A strict-correlation bound on the ground state of four electrons hopping on 6 sites of a kagome lattice

A finite lattice model has four spin-½ electrons, at most two per site. Along two unit vectors at 60°, the sites are A (0,0), B (1,0), C (2,0), D (3,0), E (4,0), F (0,1):

  A B C D E
   F

The Coulomb pair energy 60/r is rounded to w = 60, 35, 30, 23, 20, 17, 15 at squared distances r² = 1, 3, 4, 7, 9, 13, 16. A pair on one site has w = 90. A trap 3r² around C gives the rounded site energies v = A 12, B 3, C 0, D 3, E 12, F 9. With n_i counting the particles on site i, the Hamiltonian is Ĥ = T + Σ v_i n_i + W, where W is the total repulsion and T hops with amplitude −t = −20 along the bonds AB, AF, BC, BF, CD, DE. E₀ is its lowest eigenvalue.

Bounds are rounded outwards (lower ones down, upper ones up). Gaps come from the printed numbers.

The pair energies are
   A  B  C  D  E  F
A 90 60 30 20 15 60
B    90 60 30 20 60
C       90 60 30 35
D          90 60 23
E             90 17
F                90

Upper bounds. Without hopping, the best configuration (list of occupied sites) is ACEF, with repulsion 30 + 15 + 60 + 30 + 35 + 17 = 187 and site energy 33, so E₀ ≤ 220. A trial vector from diagonalizing 225 states of least |S_z| gives E₀ ≤ 116.90, with ⟨n⟩ = A 0.71, B 0.58, C 0.38, D 0.79, E 0.88, F 0.66. Gaps are relative to the 103.10 that hopping gains.

Lower bounds. For any potential u, Ĥ = (T + Σ (v_i + u_i) n_i) + (W − Σ u_i n_i). The first part describes free fermions, and is at least the sum of its lowest filled levels, which are rounded down here. The second is classical, and is at least its minimum over the 90 configurations.
1. Take u = 0. The filled levels sum to −2·38.93 − 2·21.66 = −121.18. The classical minimum is 187, at ACEF. So E₀ ≥ 65.82 (gap 50%).
2. Take u = −v, which leaves bare hopping. The filled levels sum to −2·44.57 − 2·27.21 = −143.56. The classical minimum is 187 + 33 = 220, at ACEF. So E₀ ≥ 76.44 (gap 39%).
3. Take the mean field of the trial occupations, Σ_{j≠i} w_ij ⟨n_j⟩ + 45⟨n_i⟩, rounded and shifted: u = (15, 40, 38, 26, 0, 22). The filled levels sum to −2·10.74 − 2·3.38 = −28.24. The classical minimum is 187 − 75 = 112, at ACEF. So E₀ ≥ 83.76 (gap 32%).
4. Maximize over u, which is Kohn–Sham theory with the strictly correlated functional, and round: u = (0, 19, 29, 33, 1, 5). The filled levels sum to −2·26.78 − 2·2.77 = −59.10. The classical minimum is 205 − 53 = 152, at ABDE (tied with ACDE, ACEF and BDEF). So E₀ ≥ 92.90 (gap 23%).

Before u is rounded, mixtures of the free ground states and of the classical minima share one density, A 0.71, B 0.62, C 0.38, D 0.63, E 1.00, F 0.66 (uncertified). The determinant of the filled levels is itself a trial state, with energy at most 125.7. The gap of 24.00 has two sources: the trial vector lies 5.89 above step 4's sum of levels and 18.11 above its classical minimum. Eight of the vector's likeliest configurations are
configuration | repulsion W | Σu | W − Σu above its minimum | probability
ADEF | 20 + 15 + 60 + 60 + 23 + 17 = 195 | 39 | 4 | 0.111
ABDE | 60 + 20 + 15 + 30 + 20 + 60 = 205 | 53 | 0 | 0.111
BDEF | 30 + 20 + 60 + 60 + 23 + 17 = 210 | 58 | 0 | 0.102
ACEF | 30 + 15 + 60 + 30 + 35 + 17 = 187 | 35 | 0 | 0.075
ABCE | 60 + 30 + 15 + 60 + 20 + 30 = 215 | 49 | 14 | 0.049
BCEF | 60 + 20 + 60 + 30 + 35 + 17 = 222 | 54 | 16 | 0.043
AADE | 90 + 20 + 15 + 20 + 15 + 60 = 220 | 34 | 34 | 0.037
ADDF | 20 + 20 + 60 + 90 + 23 + 23 = 236 | 71 | 13 | 0.033

Changing the hopping, with u optimized anew and each gap relative to that hopping's gain:
t | E₀ ≥, with u = 0 | E₀ ≥, best u | E₀ ≤ | gap
1 | 191.3 | 216.892 | 219.622 | 722%
3 | 182.3 | 206.53 | 216.29 | 263%
10 | 136.3 | 161.08 | 181.75 | 54%
20 | 65.8 | 92.90 | 116.90 | 23%
30 | −5.5 | 24.03 | 48.51 | 14%
100 | −507.2 | −470.07 | −447.00 | 3.5%